Is the CCSD density matrix that of any state? Acrylic acid (C₃H₄O₂) with C1–C2 at 1.9 Å, (8e, 8o)

The model geometry is planar Cs, with these bond lengths in Å: C1–C2 1.33; C2–C3 1.48; C3–O1 1.34; C3–O2 1.20; C1–H1 1.08; C1–H2 1.08; C2–H3 1.08; O1–H4 0.97. Angles: C3–C2–C1 121°, O1–C3–C2 112°, O2–C3–C2 126°, H3–C2–C1 123°, H1–C1–C2 120°, H2–C1–C2 122°, H4–O1–C3 110°. Dihedrals: O1–C3–C2–C1 180°, C3–C2–C1–H1 0°, H4–O1–C3–C2 180°. From there C1–C2 is set to 1.9 Å, the pieces moving rigidly. H is the Coulomb Hamiltonian of 8 electrons in the 8 natural orbitals of a ¹A′ CASSCF/6-31G solution, with 15 inner orbitals (14 a′, 1 a″) kept full. This finite model is defined by its integrals in double precision, and its lower bounds say nothing about the continuum.

Orbitals (Cs labels; main atomic weights):
1 (a′): σ(O1–H4); O1 2p 64%, H4 1s 29%
2 (a″): π(C3–O2); O2 2p 63%, C3 2p 31%
3 (a′): σ(C1–C2); C1 2p 38%, C2 2p 38%
4 (a″): π(C1–C2); C2 2p 47%, C1 2p 46%
5 (a″): π*(C1–C2); C1 2p 53%, C2 2p 41%
6 (a′): σ*(C1–C2); C1 2p 34%, C2 2p 31%, C2 2s 16%
7 (a″): π*(C2–C3, C3–O2); C3 2p 55%, O2 2p 27%
8 (a′): σ*(O1–H4); H4 1s 61%, O1 2p 23%

The determinant Φ with occupations |22220000⟩ lies at −265.3415 hartree. E is H's lowest singlet eigenvalue, in millihartree (mEh) from there, and −E will be called the correlation energy. Which positivity conditions do the CCSD moments break, and does that take the CCSD energy below E?

Energy bounds are rounded outwards (lower ones down, upper ones up), and the Hartree–Fock, MP2, CCSD and CCSD(T) energies towards E. The bounds' gaps, and the percentages that follow, come from the printed numbers.

⟨H⟩ is linear in the one- and two-electron density matrices (the moments), so its minimum under conditions that every state obeys is a lower bound, here certified in interval arithmetic. The minimizing moments are called the optimum. With annihilators a, occupations n = a†a and their total N, ⟨B†B⟩ ≥ 0 for any linear combination B of monomials aa (D), a†a† (Q) or a†a (G). For aaa (T1) or a†aa (T2), the three-electron terms cancel in ⟨B†B + BB†⟩ ≥ 0. The moments are spin-invariant, and obey the sum rules ⟨X(N − 8)⟩ = ⟨XS_z⟩ = 0 for X = 1 or a†a.

Full CI (900 ¹A′ functions) gives a state Ψ with the leading weights |22220000⟩ 0.770, |22202000⟩ 0.130, |22111100⟩ 0.027, |20220020⟩ 0.018, |22020200⟩ 0.016, |02220002⟩ 0.0079. Ψ proves E ≤ −179.257 and is numerically exact, so a lower bound's gap to that is its own slack. MP2, CCSD (iterated from the CISD amplitudes) and CCSD(T) are floating-point values for the same H, on the restricted Hartree–Fock solution that Φ relaxes to. Its HOMO–LUMO gap is 0.35 hartree. In mEh from Φ, it lies at −2.803, MP2 at −127.708, CCSD at −175.924 and CCSD(T) at −178.197.

The CCSD moments are symmetrized matrix elements between its left (Λ) and right states. They obey the sum rules and give its energy, but since the two states differ, squares need not be positive. Like the optima, they are uncertified. In this selection, n with no arrow counts both spins, and S is an orbital's spin.
rounded mean of | Ψ | CCSD | DQG+T1+T2 | DQG
n₁ | 1.979 | 1.979 | 1.979 | 1.978
n₂ | 1.933 | 1.935 | 1.933 | 1.929
n₃ | 1.921 | 1.925 | 1.918 | 1.913
n₄ | 1.676 | 1.682 | 1.679 | 1.673
n₅ | 0.327 | 0.320 | 0.324 | 0.331
n₆ | 0.080 | 0.076 | 0.082 | 0.087
n₇ | 0.063 | 0.062 | 0.063 | 0.067
n₈ | 0.021 | 0.021 | 0.021 | 0.021
a†₅↑a†₅↓a₄↓a₄↑ | −0.339 | −0.337 | −0.337 | −0.342
a†₆↑a†₆↓a₃↓a₃↑ | −0.149 | −0.147 | −0.152 | −0.162
a†₇↑a†₇↓a₂↓a₂↑ | −0.149 | −0.149 | −0.149 | −0.157
S₃·S₄ | −0.020 | −0.023 | −0.021 | −0.021
S₅·S₆ | −0.020 | −0.022 | −0.021 | −0.021

An eigenvalue is the least value of a condition's mean square over B with coefficients of norm 1. For the CCSD moments:
condition | eigenvalue | its operator B
D | −0.0016 | 0.64 a₆↓a₆↑ − 0.60 a₅↓a₅↑ + 0.27 a₇↓a₅↑ − 0.27 a₇↑a₅↓ − 0.24 a₄↓a₄↑ + …
Q | −0.0017 | 0.70 a†₃↑a†₃↓ − 0.62 a†₄↑a†₄↓ − 0.25 a†₅↑a†₅↓ + 0.12 a†₂↑a†₄↓ − 0.12 a†₂↓a†₄↑ + …
G | −0.0024 | 0.59 a†₃↑a₆↑ + 0.59 a†₃↓a₆↓ + 0.36 a†₄↑a₅↑ + 0.36 a†₄↓a₅↓ + …
T1 | −0.00092 | 0.52 a₅↑a₄↓a₃↑ − 0.52 a₅↓a₄↑a₃↑ − 0.50 a₆↑a₄↓a₄↑ − 0.20 a₇↑a₄↓a₃↑ + 0.20 a₆↑a₃↓a₃↑ + …
T2 | −0.0056 | 0.45 n₅↓a₄↑ − 0.44 a†₄↓a₅↓a₅↑ + 0.43 n₅↑a₄↑ − 0.30 n₄↓a₄↑ + 0.18 n₆↓a₄↑ + …

CCSD violates D, for example on orbitals 3 [σ(C1–C2)] and 6 [σ*(C1–C2)]. Take B₁ = a₃↓a₃↑ and B₂ = a₆↓a₆↑.
rounded mean of | Ψ | CCSD
B₁†B₁ = n₃↑n₃↓ | 0.9456 | 0.9470
B₂†B₂ = n₆↑n₆↓ | 0.0251 | 0.0224
B₁†B₂ = a†₃↑a†₃↓a₆↓a₆↑ | −0.1494 | −0.1470
In the last column the cross term's size exceeds the Cauchy–Schwarz limit √(0.9470×0.0224) = 0.1456. For B = B₁ + 6B₂, ⟨B†B⟩ = 0.9470 + 36×0.0224 − 12×0.1470 = −0.0106, against 0.0564 in Ψ.

CCSD violates Q, for example on orbitals 3 [σ(C1–C2)] and 6 [σ*(C1–C2)]. Take B₁ = a†₆↑a†₆↓ and B₂ = a†₃↑a†₃↓.
rounded mean of | Ψ | CCSD
B₁†B₁ = (1−n₆↑)(1−n₆↓) = 1 − n₆↑ − n₆↓ + n₆↑n₆↓ | 0.9452 | 0.9467
B₂†B₂ = (1−n₃↑)(1−n₃↓) = 1 − n₃↑ − n₃↓ + n₃↑n₃↓ | 0.0247 | 0.0219
B₁†B₂ = a₆↓a₆↑a†₃↑a†₃↓ = a†₃↑a†₃↓a₆↓a₆↑ | −0.1494 | −0.1470
In the last column the cross term's size exceeds the Cauchy–Schwarz limit √(0.9467×0.0219) = 0.1440. For B = B₁ + 6B₂, ⟨B†B⟩ = 0.9467 + 36×0.0219 − 12×0.1470 = −0.0289, against 0.0416 in Ψ.

CCSD violates G, for example on orbitals 3 [σ(C1–C2)], 4 [π(C1–C2)], 5 [π*(C1–C2)] and 6 [σ*(C1–C2)]. Take B₁ = a†₆↑a₃↓, B₂ = a†₄↑a₅↓ and B₃ = a†₃↑a₆↓.
rounded mean of | Ψ | CCSD
B₁†B₁ = n₃↓(1−n₆↑) = n₃↓ − n₃↓n₆↑ | 0.9503 | 0.9532
B₂†B₂ = (1−n₄↑)n₅↓ = n₅↓ − n₄↑n₅↓ | 0.1501 | 0.1471
B₃†B₃ = (1−n₃↑)n₆↓ = n₆↓ − n₃↑n₆↓ | 0.0299 | 0.0285
B₁†B₂ = a†₃↓a₆↑a†₄↑a₅↓ = −a†₃↓a†₄↑a₆↑a₅↓ | −0.0712 | −0.0763
B₁†B₃ = a†₃↓a₆↑a†₃↑a₆↓ = −a†₃↑a†₃↓a₆↓a₆↑ | 0.1494 | 0.1470
B₂†B₃ = a†₅↓a₄↑a†₃↑a₆↓ = −a†₃↑a†₅↓a₆↓a₄↑ | −0.0365 | −0.0426
For B = B₁ − 2B₂ − 8B₃, the last column gives ⟨B†B⟩ = 0.9532 + 4×0.1471 + 64×0.0285 + 4×0.0763 − 16×0.1470 − 32×0.0426 = −0.0444, against 0.1907 in Ψ.

CCSD violates T1, for example on orbitals 2 [π(C3–O2)], 3 [σ(C1–C2)], 4 [π(C1–C2)] and 6 [σ*(C1–C2)]. Take B₁ = a₆↑a₄↓a₃↑, B₂ = a₆↓a₃↑a₂↑ and B₃ = a₆↓a₄↑a₃↑ (braces are anticommutators).
rounded mean of | Ψ | CCSD
{B₁†, B₁} = n₃↑n₄↓n₆↑ + (1−n₃↑)(1−n₄↓)(1−n₆↑) = 1 − n₃↑ − n₄↓ − n₆↑ + n₃↑n₄↓ + n₃↑n₆↑ + n₄↓n₆↑ | 0.01077 | 0.01334
{B₂†, B₂} = n₂↑n₃↑n₆↓ + (1−n₂↑)(1−n₃↑)(1−n₆↓) | 0.01001 | 0.00929
{B₃†, B₃} = n₃↑n₄↑n₆↓ + (1−n₃↑)(1−n₄↑)(1−n₆↓) | 0.00124 | 0.00030
{B₁†, B₂} = −[n₃↑ + (1−n₃↑)]a†₄↓a†₆↑a₆↓a₂↑ = −a†₄↓a†₆↑a₆↓a₂↑ | 0.00055 | 0.00054
{B₁†, B₃} = [n₃↑ + (1−n₃↑)]a†₄↓a†₆↑a₆↓a₄↑ = a†₄↓a†₆↑a₆↓a₄↑ | 0.00288 | 0.00186
{B₂†, B₃} = −[n₃↑n₆↓ − (1−n₃↑)(1−n₆↓)]a†₂↑a₄↑ = (1 − n₃↑ − n₆↓)a†₂↑a₄↑ | −0.00103 | −0.00113
For B = B₁ − B₂ − 6B₃, the last column gives ⟨B†B + BB†⟩ = 0.01334 + 0.00929 + 36×0.00030 − 2×0.00054 − 12×0.00186 − 12×0.00113 = −0.00353, against 0.01740 in Ψ.

CCSD violates T2, for example on orbitals 3 [σ(C1–C2)], 5 [π*(C1–C2)], 6 [σ*(C1–C2)] and 7 [π*(C2–C3, C3–O2)]. Take B₁ = a†₃↓a₅↑a₃↑, B₂ = a†₆↓a₇↑a₆↑ and B₃ = a†₆↓a₆↑a₅↑, with {B₁†, B₂} = 0.
rounded mean of | Ψ | CCSD
{B₁†, B₁} = n₃↑(1−n₃↓)n₅↑ + (1−n₃↑)n₃↓(1−n₅↑) = n₃↓ − n₃↑n₃↓ + n₃↑n₅↑ − n₃↓n₅↑ | 0.01767 | 0.01732
{B₂†, B₂} = n₆↑(1−n₆↓)n₇↑ + (1−n₆↑)n₆↓(1−n₇↑) | 0.01453 | 0.01521
{B₃†, B₃} = n₅↑n₆↑(1−n₆↓) + (1−n₅↑)(1−n₆↑)n₆↓ | 0.00145 | 0.00049
{B₁†, B₃} = −[n₅↑ + (1−n₅↑)]a†₃↑a†₆↓a₆↑a₃↓ = −a†₃↑a†₆↓a₆↑a₃↓ | 0.00402 | 0.00208
{B₂†, B₃} = −[n₆↑(1−n₆↓) − (1−n₆↑)n₆↓]a†₇↑a₅↑ = −(n₆↑ − n₆↓)a†₇↑a₅↑ | −0.00195 | −0.00212
For B = B₁ − B₂ − 7B₃, the last column gives ⟨B†B + BB†⟩ = 0.01732 + 0.01521 + 49×0.00049 − 14×0.00208 − 14×0.00212 = −0.00226, against 0.01967 in Ψ.

The lower bounds L are:
conditions | L | gap over −E | seconds
DQ | −1222.400 | 582% | 0.2
DQG | −188.607 | 5.2% | 0.4
DQG+T1 | −182.049 | 1.6% | 0.8
DQG+T1+T2 | −179.888 | 0.35% | 6.1
Each comes with an identity ⟨H⟩ − L = a sum of squares, which holds for any moments that obey the sum rules. Split by condition, the certificates found give, in mEh:
certificate | moments | D | Q | G | T1 | T2 | rounding | ⟨H⟩ − L
DQ | Ψ | 493.555 | 549.586 | – | – | – | 0.002 | 1043.143
DQ | CCSD | 496.082 | 550.393 | – | – | – | 0.001 | 1046.476
DQG | Ψ | 1.563 | 0.670 | 7.115 | – | – | 0.002 | 9.350
DQG | CCSD | 1.365 | 0.761 | 10.557 | – | – | 0.000 | 12.683
DQG+T1 | Ψ | 0.476 | 0.253 | 1.191 | 0.870 | – | 0.002 | 2.792
DQG+T1 | CCSD | −0.181 | −0.014 | 5.167 | 1.153 | – | 0.000 | 6.125
DQG+T1+T2 | Ψ | 0.012 | 0.001 | 0.321 | 0.011 | 0.284 | 0.002 | 0.631
DQG+T1+T2 | CCSD | 0.008 | 0.110 | 1.947 | 0.047 | 1.852 | 0.000 | 3.964

CCSD is at least 3.333 mEh above E (about 1.9% of −E), although no state has its moments. CCSD(T) is at least 1.060 mEh above E (about 0.59% of −E). MP2 is at least 51.549 mEh above E (about 29% of −E).